Proving Temple's hypothesis for ¹Σ⁺, ³Σ⁺ and ³Π in two electrons on charges 5/2 and 1/2 at R = 1.5 bohr

Two electrons move in the continuum around fixed point charges: X(1) and X(2) are a distance R apart, where R = 1.5. In atomic units Ĥ = h₁ + h₂ + 1/r₁₂, with h = −∇²/2 − (5/2)/r_X(1) − (1/2)/r_X(2). Energies omit the Coulomb energy among the centres, (5/4)/1.5 ≈ 0.833. The point group is C∞v, of whose rotations about the z axis only multiples of 45° are used to sort the states. In each of the sectors ¹Σ⁺ (totally symmetric), ³Σ⁺ and ³Π (transforming like x), the levels are E₀ ≤ E₁ ≤ …, with each multiplet counted once. How much repulsion must a bound on E₁ keep for Temple's inequality to bound E₀?

Bounds are rounded outwards (lower ones and ρ down, upper ones up). Gaps and widths come from the printed numbers, and the gaps are rounded up.

For a normalized ψ of K symmetrized correlated Gaussians, λ = ⟨Ĥ⟩ is an upper bound and r = (Ĥ − λ)ψ is the residual. If λ < ρ ≤ E₁, then (Ĥ − E₀)(Ĥ − ρ) ≥ 0, which gives Temple's E₀ ≥ λ − ‖r‖²/(ρ − λ). Even with half its kinetic energy, h is certified to stay above −6.7. So with T the electrons' kinetic energy and any s > 0, Ĥ + c ≥ (T + s)/2 for c = 13.4 + s/2. Dividing the product by Ĥ + c discounts the residual's short wavelengths, and gives the weighted bound E₀ ≥ λ − μ(ρ + c)/(ρ − λ) for a certified μ ≥ 2⟨r|(T + s)⁻¹|r⟩. Both norms are rounded up far enough to cover the rounding of λ.

The states of h below −0.23 are counted by the eigenvalues above 1 of its Birman–Schwinger kernel. Expanding that in 1300 Sturmians, with a bound on the rest, shows that eigenvalue number 31 is at most 0.901, so there are only 30: 10×σ + 6×π + 3×δ + φ. Gaussian orbitals |i⟩ approximate those, and 3×π + 5×σ + δ more, marked °, allow for correlation. Bounds on their residuals prove h ≥ Σ eᵢ|i⟩⟨i| − 0.23(1 − P), where P projects on all 43. These are the main ones used below, with their radius about the centre of charge, their mean inverse distance from each kind of centre (which shows where they sit) and their e:

orbital | √⟨r²⟩ | ⟨1/r_X(1)⟩ | ⟨1/r_X(2)⟩ | e
1σ | 0.728 | 2.50 | 0.68 | −3.462
2σ | 1.83 | 0.73 | 0.99 | −1.212
1π | 2.01 | 0.67 | 0.51 | −1.023
3σ | 2.46 | 0.66 | 0.37 | −0.960
4σ | 3.6 | 0.36 | 0.40 | −0.523
5σ | 4.4 | 0.32 | 0.38 | −0.519
2π | 3.8 | 0.34 | 0.35 | −0.505
3π | 4.7 | 0.31 | 0.26 | −0.470
6σ | 5.3 | 0.30 | 0.21 | −0.448
4π | 6.3 | 0.19 | 0.19 | −0.284
5π | 7.5 | 0.19 | 0.19 | −0.284
6π | 8.5 | 0.18 | 0.16 | −0.269
11σ° | 4.2 | 0.57 | 0.67 | −0.054
12σ° | 4.5 | 0.61 | 0.46 | −0.032
14σ° | 1.3 | 1.67 | 1.04 | 1.468

Without repulsion a configuration has its bare energy, the sum of its e. A state with an electron outside P is only known to lie above −3.462 − 0.23 = −3.692, a ceiling on every bound from these orbitals. Bazley's projection restores part of the repulsion: by Cauchy–Schwarz, 1/r₁₂ is at least the operator that is (Q r₁₂ Q)⁻¹ on a set Q of configurations and 0 elsewhere, so that replacement lowers every level. A bound is set either by an eigenvalue of the matrix inside Q or by something left outside. Q starts from the lowest two configurations. Each later step adds the lowest one outside if that holds the bound down, and otherwise the one that gains most at that step. The first few give a certificate: with their bare energies D on a diagonal and a rounded matrix M ≥ Q r₁₂ Q, completing squares in D + M⁻¹ − x leaves as many negative ones as there are eigenvalues below x. That is done with the exact M⁻¹ and shown rounded, without terms under 0.0005, and rounding M and x can leave it a little below the table's row for the same configurations. The conclusions use each table's last row, and not these short certificates. Each table also shows how far below λ the two bounds on E₀ fall with that ρ, rounded up.

¹Σ⁺ has 15·16/2 (σ⊗σ) + 9·10/2 (π⊗π) + 4·5/2 (δ⊗δ) + 1·2/2 (φ⊗φ) = 176 configurations. With K = 128 (13 s), λ = −5.5142481, ‖r‖² = 0.179, s = 5, c = 15.9 and μ = 1.27×10⁻⁶.

added to Q | its bare energy | ρ set by | ρ | ρ − λ | Temple gap | weighted gap
nothing |  | 1σ 2σ | −4.674 | 0.8402481 | 0.214 | 0.0000170
(1σ)² | −3.462 − 3.462 = −6.924 | 1σ 2σ | −4.674 | 0.8402481 | 0.214 | 0.0000170
1σ 2σ | −3.462 − 1.212 = −4.674 | 1σ 3σ | −4.422 | 1.0922481 | 0.164 | 0.0000134
1σ 3σ | −3.462 − 0.960 = −4.422 | Q's matrix | −4.121 | 1.3932481 | 0.129 | 0.0000108
1σ 5σ | −3.462 − 0.519 = −3.981 | Q's matrix | −4.114 | 1.4002481 | 0.128 | 0.0000107
1σ 14σ° | −3.462 + 1.468 = −1.994 | Q's matrix | −4.107 | 1.4072481 | 0.128 | 0.0000107
1σ 11σ° | −3.462 − 0.054 = −3.516 | Q's matrix | −4.099 | 1.4152481 | 0.127 | 0.0000106
all 176 |  | Q's matrix | −4.062 | 1.4522481 | 0.124 | 0.0000104

Dropping the repulsion already gives ρ > λ. For the first three, with x = −4.122:

rows of M | rows of M⁻¹, to four decimals | diagonal of D + M⁻¹ − x
0.876  −0.158  −0.220 | 1.1855  0.0916  0.1092 | −1.6165
−0.158  1.848  0.165 | 0.0916  0.5518  −0.0315 | −0.0002
−0.220  0.165  2.249 | 0.1092  −0.0315  0.4576 | 0.1576

The quadratic form is about −1.616(v₁ − 0.057v₂ − 0.068v₃)² + 0.165(v₃ − 0.153v₂)² + 0.0011v₂². Outside Q nothing is below 1σ 4σ at −3.985, so E₁ ≥ −4.122, against the table's −4.121.

³Σ⁺ has 15·14/2 (σ⊗σ) + 9·8/2 (π⊗π) + 4·3/2 (δ⊗δ) = 147 configurations. With K = 256 (41 s), λ = −4.125027, ‖r‖² = 0.147, s = 5, c = 15.9 and μ = 1.71×10⁻⁶.

added to Q | its bare energy | ρ set by | ρ | ρ − λ | Temple gap | weighted gap
nothing |  | 1σ 3σ | −4.422 | −0.296973 | no bound | no bound
1σ 2σ | −3.462 − 1.212 = −4.674 | Q's matrix | −4.167 | −0.041973 | no bound | no bound
1σ 3σ | −3.462 − 0.960 = −4.422 | 1σ 4σ | −3.985 | 0.140027 | 1.05 | 0.000146
1σ 4σ | −3.462 − 0.523 = −3.985 | Q's matrix | −3.983 | 0.142027 | 1.04 | 0.000144
1σ 6σ | −3.462 − 0.448 = −3.910 | 1σ 5σ | −3.981 | 0.144027 | 1.03 | 0.000142
1σ 5σ | −3.462 − 0.519 = −3.981 | Q's matrix | −3.978 | 0.147027 | 1.00 | 0.000139
1σ 12σ° | −3.462 − 0.032 = −3.494 | Q's matrix | −3.975 | 0.150027 | 0.980 | 0.000136
all 147 |  | Q's matrix | −3.955 | 0.170027 | 0.865 | 0.000121

In this order it takes two configurations to lift ρ above λ. For the first three, with x = −3.983:

rows of M | rows of M⁻¹, to four decimals | diagonal of D + M⁻¹ − x
1.971  −0.130  −0.222 | 0.5131  0.0298  0.0333 | −0.1779
−0.130  2.306  −0.060 | 0.0298  0.4356  0.0094 | −0.0034
−0.222  −0.060  3.478 | 0.0333  0.0094  0.2898 | 0.2878

The quadratic form is about 0.288(v₃ + 0.116v₁ + 0.033v₂)² − 0.182(v₁ − 0.158v₂)² + 0.0008v₂². Outside Q nothing is below 1σ 5σ at −3.981, so E₁ ≥ −3.983.

³Π has 15·9 (σ⊗π) + 9·4 (π⊗δ) + 4·1 (δ⊗φ) = 175 configurations. With K = 256 (60 s), λ = −3.952631, ‖r‖² = 0.169, s = 5, c = 15.9 and μ = 2.21×10⁻⁶. This ψ also reaches ³Φ, which Bazley's bound puts above −3.692.

added to Q | its bare energy | ρ set by | ρ | ρ − λ | Temple gap | weighted gap
nothing |  | 1σ 2π | −3.967 | −0.014369 | no bound | no bound
1σ 1π | −3.462 − 1.023 = −4.485 | 1σ 2π | −3.967 | −0.014369 | no bound | no bound
1σ 2π | −3.462 − 0.505 = −3.967 | 1σ 3π | −3.932 | 0.020631 | 8.20 | 0.001283
1σ 3π | −3.462 − 0.470 = −3.932 | 1σ 4π | −3.746 | 0.206631 | 0.818 | 0.000130
1σ 4π | −3.462 − 0.284 = −3.746 | 1σ 5π | −3.746 | 0.206631 | 0.818 | 0.000130
1σ 5π | −3.462 − 0.284 = −3.746 | 1σ 6π | −3.731 | 0.221631 | 0.763 | 0.000122
1σ 6π | −3.462 − 0.269 = −3.731 | Q's matrix | −3.697 | 0.255631 | 0.662 | 0.000106
all 175 |  | ceiling | −3.692 | 0.260631 | 0.649 | 0.000104

In this order it takes two configurations to lift ρ above λ. For the first three, with x = −3.69:

rows of M | rows of M⁻¹, to four decimals | diagonal of D + M⁻¹ − x
2.02  −0.20  −0.56 | 0.5152  0.0250  0.0637 | −0.2798
−0.20  3.61  0.20 | 0.0250  0.2789  −0.0094 | 0.0019
−0.56  0.20  4.45 | 0.0637  −0.0094  0.2332 | −0.0088

The quadratic form is about −0.280(v₁ − 0.089v₂ − 0.228v₃)² + 0.0057(v₃ − 0.652v₂)² + 0.0017v₂². Outside Q nothing is below 1σ 4π at −3.746, so E₁ ≥ −3.746.

Below, E₀ is enclosed by λ and the smallest gap. Separate Ritz calculations bound E₁ from above. The width of E₀'s enclosure is given relative to the ionization energy (the ion's ground energy, from a separate trial function, less this level's upper bound: −3.461 + 5.514 = 2.053 for ¹Σ⁺, −3.461 + 4.125 = 0.664 for ³Σ⁺, −3.461 + 3.952 = 0.491 for ³Π).

sector | leading configurations of E₀ → E₁ (uncertified) | E₀ | width | E₁ | E₁ − E₀
¹Σ⁺ | (1σ)² (95%) → 1σ 2σ (83%) | [−5.5142585, −5.5142481] | 0.00051% | [−4.062, −4.046] | [1.452, 1.469]
³Σ⁺ | 1σ 2σ (90%) → 1σ 3σ (86%) | [−4.125148, −4.125027] | 0.018% | [−3.955, −3.949] | [0.170, 0.177]
³Π | 1σ 1π (87%) → not identified | [−3.952735, −3.952631] | 0.021% | [−3.692, −3.685] | [0.260, 0.268]

The second Ritz value of ψ's Gaussians, −4.008 in ¹Σ⁺ and −3.679 in ³Π, is above E₁ and would be a false ρ. The lowest triplet is ³Σ⁺, as the same methods give ³Π ≥ −3.952735 and at least −3.692 in every other sector.